One electron on the bare nuclei of C₄H₄S₂ (SMILES Sc1cccs1)

The 10 nuclei of C₄H₄S₂ are fixed by this idealized Z-matrix, in bohr and degrees:
S1
C2 S1 3.3
C3 C2 2.6 S1 126
C4 C3 2.7 C2 112 S1 180
C5 C4 2.6 C3 112 C2 0
S6 C5 3.25 C4 112 C3 0
H7 S1 2.55 C2 97 C3 180
H8 C3 2.05 C2 124 S1 0
H9 C4 2.05 C3 125 C2 180
H10 C5 2.05 C4 128 C3 180
One nonrelativistic electron in ℝ³ has H = −½Δ − Σ Zᵢ/rᵢ in atomic units. We enclose the deepest levels of this ion, C₄H₄S₂⁵⁹⁺.

Bounds are rounded outwards (lower ones down, upper ones up). Percentages come from the printed numbers.

Near a nucleus Z, the other 9 attract by Φ + U₁ + U₂ + …, where the multipole Uₗ has the angular mean square (Mₗrˡ)²/(2l+1), so M₁ is the field. Its 1s level should be near e = −Z²/2 − Φ. Distances are shown rounded, but all sums use them unrounded.
S1: Φ = 6/3.3 + 6/5.27 + 6/7.59 + 6/7.89 + 16/5.70 + 1/2.55 + 1/5.77 + 1/9.42 + 1/9.82 ≈ 8.088, so e ≈ −136.088. The fields, 0.55 from C2, 0.49 from S6, 0.22 from C3, 0.15 from H7 and 5 more, combine to M₁ = 1.43; M₂ = 0.266 and M₃ = 0.071.
S6: Φ = 16/5.70 + 6/3.23 + 2×6/4.86 + 6/3.25 + 1/5.31 + 1/6.83 + 1/6.84 + 1/4.63 ≈ 9.676, so e ≈ −137.676. The fields, 0.58 from C2, 0.57 from C5, 0.49 from S1, 0.25 from C3 and 5 more, combine to M₁ = 1.53; M₂ = 0.285 and M₃ = 0.088.

Cutting space into disjoint balls and their exterior, with Neumann conditions, lowers every level. For a nucleus alone in a ball of radius d, the slopes of hydrogen's regular s and p solutions at Zd give floors, in units of Z²: S (d = 0.9) has its first two levels above −0.501×256 and −0.127×256; C (d = 0.7) has no level under −0.522×36; H (d = 0.6) has no level under −2.557. In S6's ball the others attract by at most Σ Z/(distance − 0.9) ≈ 16/4.80 + 6/2.33 + 2×6/3.96 + 6/2.35 + 1/4.41 + 1/5.93 + 1/5.94 + 1/3.73, which rounds up to 12.4. The exterior's potential is harmonic, so it is lowest on some ball's surface. For each ball, here are that attraction, the floors under its first two levels, and the floor under the potential on its surface.
ball | others | first | second | surface
S1 | 10.1 | −138.4 | −42.7 | −27.9
C2 | 19.7 | −38.5 | – | −28.3
C3 | 16.5 | −35.3 | – | −25.1
C4 | 15.4 | −34.2 | – | −24.0
C5 | 16.2 | −35.0 | – | −24.8
S6 | 12.4 | −140.7 | −45.0 | −30.2
H7 (the worst H) | 16.0 | −18.6 | – | −17.7
So at most 2 levels lie under ρ = −45, set by S6's second level, and the ground energy is at least −140.7, against −1800 for the united atom. The balls tried give no ρ a full hartree above the 1s levels of C, so those aren't enclosed.

With that count, Temple's lower bound lies about σ²/(−45 − e) under the energy of a trial function with variance σ². A plain 1s has σ² ≈ M₁²/Z² + 9M₂²/2Z⁴ + 45M₃²/Z⁶. The factor 1 + Σ Uₗ(1/(lZ²) + r/((l+1)Z)), over l ≤ L, cancels those multipoles and gains about 9M₁²/4Z⁴ + 15M₂²/2Z⁶ + 525M₃²/8Z⁸.
S1: σ² ≈ 1.43²/256 + 0.266²/14564 + 0.071²/372827 ≈ 0.0080, and with every remainder bounded it is at most 0.0080, costing 0.0080/91.1 = 8.8×10⁻⁵. Polarizing gains 7.0×10⁻⁵ + 3.2×10⁻⁸ + 7.7×10⁻¹¹, and leaves σ² ≤ 5.5×10⁻⁶, 5.1×10⁻⁸, 3.6×10⁻⁸ for L = 1, 2, 3.
S6: σ² ≈ 1.53²/256 + 0.285²/14564 + 0.088²/372827 ≈ 0.0091, and with every remainder bounded it is at most 0.0092, costing 0.0092/92.7 = 9.9×10⁻⁵. Polarizing gains 8.0×10⁻⁵ + 3.6×10⁻⁸ + 1.2×10⁻¹⁰, and leaves σ² ≤ 6.1×10⁻⁶, 7.0×10⁻⁸, 4.7×10⁻⁸ for L = 1, 2, 3.

Lehmann's method treats the 2 functions together: if (H−λ)(H−ρ) is negative on the span of m of them, m levels lie between λ and ρ. Terms between sites are bounded by Cauchy–Schwarz. This and Ritz's upper bounds take 0.2 s of interval arithmetic. The table has each level's enclosure without polarization, its widths before rounding as L grows, and the best enclosure.
level | near | L=0 | widths at L=1, 2, 3 | best | width/Φ
1 | S6 | [−137.676077, −137.675977] | 6×10⁻⁸, 7×10⁻¹⁰, 4×10⁻¹⁰ | [−137.676058565, −137.676058563] | 2×10⁻⁸%
2 | S1 | [−136.088212, −136.088124] | 6×10⁻⁸, 5×10⁻¹⁰, 3×10⁻¹⁰ | [−136.088194252, −136.088194250] | 2×10⁻⁸%

The S levels spread over at least 1.58, from S6 up to S1. To more digits S6's e is in [−137.6759778, −137.6759777], so level 1 lies between 8.07×10⁻⁵ and 8.09×10⁻⁵ below it. The balls' −140.7 was 2.2% too low.